Lower bounds from spin-reflection positivity for an acyclic C₉H₁₁ radical in the Pariser–Parr–Pople model

The molecule is C₉H₁₁, with the SMILES [CH2]C(C=C)=C(C=C)C=C. Its nine carbons, numbered in that order, have one π orbital each, and the eight bonds are 1–2–3–4, 5–6–7, 8–9, 2–5 and 5–8. The Hamiltonian is H = −t Σ hᵢⱼ + U Σ nᵢ↑nᵢ↓ + Σ Vᵢⱼ(nᵢ − 1)(nⱼ − 1), where hᵢⱼ = Σσ (c†ᵢσ cⱼσ + h.c.) hops along a bond. Here t = 2.4 eV and U = 11.26 eV. The geometry is idealized as flat, with bonds of 1.4 Å and 120° angles; 5–2–3–4, 1–2–5–8, 2–5–6–7 and 2–5–8–9 are trans. The last sum has each pair of atoms once. At r Å apart, Vᵢⱼ is Ohno's form U/√(1 + (Ur/14.4)²) rounded to 0.01 eV, which at the shortest distances gives 7.59 eV at 1.40 Å, 5.25 eV at 2.425 Å and 4.68 eV at 2.80 Å.

E(M) is the lowest energy of this finite lattice model with nine π electrons and Sᶻ = M, that is, with total spin at least M. We certify these energies and the spin gap.

Bounds are rounded outwards (lower ones down, upper ones up), unless marked ≈. Differences and percentages come from the printed numbers, and errors marked < are rounded up.

Atoms 1, 3, 5, 7 and 9 form one sublattice, against four in the other, and we start from half the difference, M = 1/2. Exchange particles and holes for the down spins, with a sign on one sublattice. A state becomes a 126×126 matrix W, indexed by the occupations a of five up electrons and b of five down holes. H acts as L(W) = TW + WT + D∘W, where T is the spinless hopping, ∘ multiplies entries, and D(a, b) = ½Σᵢⱼ Vᵢⱼ(aᵢ − bᵢ)(aⱼ − bⱼ) with Vᵢᵢ = 11.26 eV. Moving one electron from atom 1 to 2 costs D = 11.26 − 7.59 = 3.67 eV. The matrix V has no eigenvalue below 1.77 eV, so the cross term −a·Vb is minus a Gram matrix.

Replacing a Hermitian W by |W| can't raise that term and changes no other, so some lowest state has W₀ ⪰ 0 (Lieb). If W ≻ 0 and L(W) ⪰ eW, then E(1/2) tr(W₀W) = tr(W₀L(W)) ≥ e tr(W₀W). This matrix form of Barta's bound needs only 126×126 factorizations for 15,876 amplitudes. The Hückel levels are ±5.126, ±3.394, ±2.400, ±1.589 and 0 eV. W = 1 has L(W) = 2T, so the lowest five give e ≈ 2×(−12.509) = −25.018 eV. The best determinant found gives −16.42085 eV and a converged Lanczos vector −17.63523 eV. Errors below are measured from the latter, as shares of the correlation energy between the two, 1.21438 eV.

The matrix exp(−βT) is a projected spin-density-wave state, and multiplying its entries by exp(−gD), a Jastrow factor, keeps it positive (β and g are in 1/eV). With tr W² = 1 and δ = 10⁻⁷ added to the diagonal, the largest e and the Rayleigh quotient bracket E(1/2) (a dash is below −100):

β | g = 0 | g = 0.02 | g = 0.05 | g = 0.07 | g = 0.1
0.3 | [−23.9, −15.6] | [−19.5, −15.4] | [−19.1, −15.0] | [−19.4, −14.6] | [−19.8, −13.9]
0.5 | [–, −16.65] | [−55, −16.85] | [−20.3, −16.90] | [−18.35, −16.80] | [−18.9, −16.4]
0.7 | [–, −16.5] | [−97, −16.95] | [−34, −17.27] | [−20.7, −17.34] | [−18.9, −17.22]
1.5 | [–, −16.0] | [–, −16.6] | [−57, −17.17] | [−40, −17.39] | [−28, −17.50]
3 | [–, −15.8] | [–, −16.4] | [−83, −17.07] | [−82, −17.31] | [−82, −17.45]
10 | [–, −15.8] | [–, −16.4] | [–, −17.06] | [–, −17.30] | [–, −17.45]

The best lower bound here, at β = 0.5 and g = 0.07, errs by 59%, and the best upper bound, at β = 1.5 and g = 0.1, by 11%. The latter state's own lower bound is worse than that of W = 1. Lanczos vectors grown from W = 1 needn't be positive, so δ is tuned for their lower bounds.

steps | least eigenvalue of W | δ | E(1/2) ≥ | error | E(1/2) ≤ | error
4 | −0.04 | 0.1 | −20.02 | 196% | −14.932 | 223%
8 | −0.01 | 0.1 | −18.76 | 93% | −17.432 | 17%
12 | −0.006 | 0.03 | −19.16 | 126% | −17.623 | 1.0%
16 | −4×10⁻⁴ | 0.003 | −18.11 | 39% | −17.63429 | 0.077%
24 | −3×10⁻⁵ | 0.001 | −17.705 | 5.7% | −17.63522 | 0.00082%
32 | 6×10⁻⁷ | 3×10⁻⁵ | −17.6373 | 0.17% | −17.63523 | <0.0009%

After 79 Lanczos steps, W's eigenvalues begin 0.926, 0.199, 0.163, 0.159 and 0.154. With δ = 10⁻⁷ it proves −17.63525 ≤ E(1/2) ≤ −17.63523 eV, in 0.1 s. Other sectors go the same way.

M | size of W | free electrons | E(M) ≥ | E(M) ≤ | E(M) − E(M − 1)
1/2 | 126 | −25.018 | −17.6353 | −17.6352 | –
3/2 | 84 | −21.840 | −15.3190 | −15.3189 | [2.3162, 2.3164]
5/2 | 36 | −17.040 | −11.7920 | −11.7919 | [3.5269, 3.5271]
7/2 | 9 | −10.252 | −7.0971 | −7.0970 | [4.6948, 4.6950]
9/2 | 1 | 0.000 | 0.0000 | 0.0000 | [7.0970, 7.0971]

So the ground state is a doublet, and the lowest state of higher spin is 2.3162 to 2.3164 eV above it, against 3.178 eV for free electrons.